Effective mass along ∇x from the ground state's density, in a rhombohedral lattice with space group R3̄

In the infinite continuum, H = −∇² + (∇²√ρ)/√ρ has ground state √ρ, where

ρ = 1 + 0.1 C₁ + 0.2 C₂
C₁ = cos(x + z) + cos(y − z) + cos(x − y − z)
C₂ = cos(3x − y + z) + cos(2x − 3y − z) + cos(x + 2y − z)

The coordinates are the phases of the reciprocal basis vectors, in which ∇² = ∂x² + ∂x∂y + ∂y² + 0.75∂z². For small k along ∇x the lowest band is φ|k|². Bound φ = m/m*, which is also a mean-field condensate's superfluid fraction at this density.

Bounds and percentage ranges are rounded outwards (lower limits down, upper ones up). Percentages come from the printed numbers.

For periodic u, the state √ρ exp(iκ(x + u)) has energy κ²J, where J = ⟨ρ|∇(x + u)|²⟩ is a mean over the cell. The best u is exact to order κ², so φ = min J. Term by term, 0.1 ≤ ρ ≤ 1.9, so φ ≥ 0.1. By Cauchy–Schwarz, any conserved current also gives a lower bound. A uniform one gives φ ≥ 1/⟨1/ρ⟩ ≥ 0.90. At fixed x, ρ averages to 1, so no u(x) improves on φ ≤ 1.

Any u has a residual r = ∇·ρ∇(x + u), and correcting it would lower J by exactly ⟨r (−∇·ρ∇)⁻¹ r⟩. Replacing ρ there by its extremes puts the minimum between J − R/0.1 and J − R/1.9, where R = ⟨r (−∇²)⁻¹ r⟩. These 34 waves are needed, with −∇²f = tf:

wave | t | mean square
f₁ = sin(x + z) | 1.75 | 1/2
f₂ = sin(x − y − z) | 1.75 | 1/2
f₃ = sin(y − z) | 1.75 | 1/2
f₄ = sin(3x − y + z) | 7.75 | 1/2
f₅ = sin(2x − 3y − z) | 7.75 | 1/2
f₆ = sin(x + 2y − z) | 7.75 | 1/2
f₇ = sin(2x − y) | 3 | 1/2
f₈ = sin(x + y) | 3 | 1/2
f₉ = sin(x − 2y) | 3 | 1/2
f₁₀ = sin(x − 2z) | 4 | 1/2
f₁₁ = sin(x − y + 2z) | 4 | 1/2
f₁₂ = sin(y + 2z) | 4 | 1/2
f₁₃ = sin(2x + 2z) | 7 | 1/2
f₁₄ = sin(2x − 2y − 2z) | 7 | 1/2
f₁₅ = sin(2y − 2z) | 7 | 1/2
f₁₆ = sin 3x | 9 | 1/2
f₁₇ = sin(3x − 3y) | 9 | 1/2
f₁₈ = sin 3y | 9 | 1/2
f₁₉ = sin(3x − y − 2z) | 10 | 1/2
f₂₀ = sin(3x − 2y + 2z) | 10 | 1/2
f₂₁ = sin(2x + y − 2z) | 10 | 1/2
f₂₂ = sin(2x − 3y + 2z) | 10 | 1/2
f₂₃ = sin(x + 2y + 2z) | 10 | 1/2
f₂₄ = sin(x − 3y − 2z) | 10 | 1/2
f₂₅ = sin(4x − 2y) | 12 | 1/2
f₂₆ = sin(2x + 2y) | 12 | 1/2
f₂₇ = sin(4x − y + 2z) | 16 | 1/2
f₂₈ = sin(3x − 4y − 2z) | 16 | 1/2
f₂₉ = sin(x + 3y − 2z) | 16 | 1/2
f₃₀ = sin(5x − 4y) | 21 | 1/2
f₃₁ = sin(4x + y) | 21 | 1/2
f₃₂ = sin(x − 5y) | 21 | 1/2
f₃₃ = sin(6x − 2y + 2z) | 31 | 1/2
f₃₄ = sin(2x + 4y − 2z) | 31 | 1/2

∇x·∇C₁ = −f₁ − 0.5 f₂ − 0.5 f₃ and ∇x·∇C₂ = −2.5 f₄ − 0.5 f₅ − 2 f₆. So u = 0 has r = −0.1 f₁ − 0.05 f₂ − 0.05 f₃ − 0.5 f₄ − 0.1 f₅ − 0.4 f₆ and R = 0.1²×(1/2)/1.75 + 0.05²×(1/2)/1.75 + 0.05²×(1/2)/1.75 + 0.5²×(1/2)/7.75 + 0.1²×(1/2)/7.75 + 0.4²×(1/2)/7.75 ≈ 0.03138, giving 0.686 ≤ φ ≤ 0.984, which gains nothing from below. Next vary u in f₁, f₂, f₄ and f₆.

−∇·(C₁∇f₁) = (3/4) f₇ + (3/4) f₈ + f₁₁ + f₁₂ + (7/4) f₁₃
−∇·(C₂∇f₁) = (3/4) f₇ − (1/4) f₁₅ + (3/4) f₁₇ − f₂₄ + (3/2) f₂₆ + (5/2) f₂₇
−∇·(C₁∇f₂) = (3/4) f₇ + (3/4) f₉ + f₁₀ − f₁₂ + (7/4) f₁₄
−∇·(C₂∇f₂) = (3/4) f₉ − (1/4) f₁₃ − (3/4) f₁₈ + f₂₁ + (3/2) f₂₅ + (5/2) f₂₈
−∇·(C₁∇f₄) = (9/4) f₇ + (13/4) f₁₃ + (15/4) f₁₆ + 4 f₂₀ + (9/2) f₂₅ + (11/2) f₂₇
−∇·(C₂∇f₄) = (5/2) f₂₂ + (5/2) f₂₃ + (21/4) f₃₀ + (21/4) f₃₁ + (31/4) f₃₃
−∇·(C₁∇f₆) = (9/4) f₈ + (13/4) f₁₅ + (15/4) f₁₈ + 4 f₂₁ + (9/2) f₂₆ + (11/2) f₂₉
−∇·(C₂∇f₆) = (5/2) f₁₉ − (5/2) f₂₂ + (21/4) f₃₁ − (21/4) f₃₂ + (31/4) f₃₄

With coefficients c₁, c₂, c₄ and c₆, J = 1 + 0.1 c₁ + 0.05 c₂ + 0.5 c₄ + 0.4 c₆ + 0.875 c₁² + 0.875 c₂² + 3.875 c₄² + 3.875 c₆². Near its minimum, u = −0.057 f₁ − 0.029 f₂ − 0.065 f₄ − 0.052 f₆ has J ≈ 0.9700 and
r = −0.00025 f₁ + 0.00075 f₂ − 0.05 f₃ + 0.00375 f₄ − 0.1 f₅ + 0.003 f₆ + 0.029625 f₇ + 0.015975 f₈ + 0.006525 f₉ + 0.0029 f₁₀ + 0.0057 f₁₁ + 0.0028 f₁₂ + 0.02965 f₁₃ + 0.005075 f₁₄ + 0.01405 f₁₅ + 0.024375 f₁₆ + 0.00855 f₁₇ + 0.01515 f₁₈ + 0.026 f₁₉ + 0.026 f₂₀ + 0.0266 f₂₁ + 0.0065 f₂₂ + 0.0325 f₂₃ − 0.0114 f₂₄ + 0.03795 f₂₅ + 0.0405 f₂₆ + 0.06425 f₂₇ + 0.0145 f₂₈ + 0.0286 f₂₉ + 0.06825 f₃₀ + 0.12285 f₃₁ − 0.0546 f₃₂ + 0.10075 f₃₃ + 0.0806 f₃₄.
Then R ≈ 0.00296 (its largest parts being 24% from f₃, 22% from f₅ and 12% from f₃₁), so 0.940 ≤ φ ≤ 0.969. The best u has the symmetry of ∇x·∇ρ, and all such waves up to a cutoff give:

symmetrized waves in u | J ≤ | φ ≥ | φ ≤ | width/(1 − φ) | time
22 with t ≤ 7.75 | 0.969 | 0.954 | 0.968 | 42% | 1 ms
49 with t ≤ 13.75 | 0.968 | 0.956 | 0.968 | 36% | 2 ms
112 with t ≤ 25 | 0.9671 | 0.9631 | 0.9669 | 11% | 3 ms
248 with t ≤ 40.75 | 0.96661 | 0.96603 | 0.96658 | 1.6% | 6 ms
344 with t ≤ 49.75 | 0.96656 | 0.96635 | 0.96655 | 0.60% | 10 ms

So 1.03460 ≤ m*/m ≤ 1.03483. The table's percentages take 1 − φ as 0.03345. Second order in ρ − 1 gives 1 − 0.03138, which is provably too high, by 6.1% to 6.8% of 1 − φ. Along ∇z, φ lies in [0.9871, 0.9872], so that direction is lighter.

Changing the modulation gives:

ρ | second order | certified φ
1 + 0.05 C₁ + 0.1 C₂ | 0.9922 | [0.9920, 0.9921]
1 + 0.2 C₂ | 0.9729 | [0.9718, 0.9719]
1 + 0.1 C₁ | 0.9957 | [0.9956, 0.9957]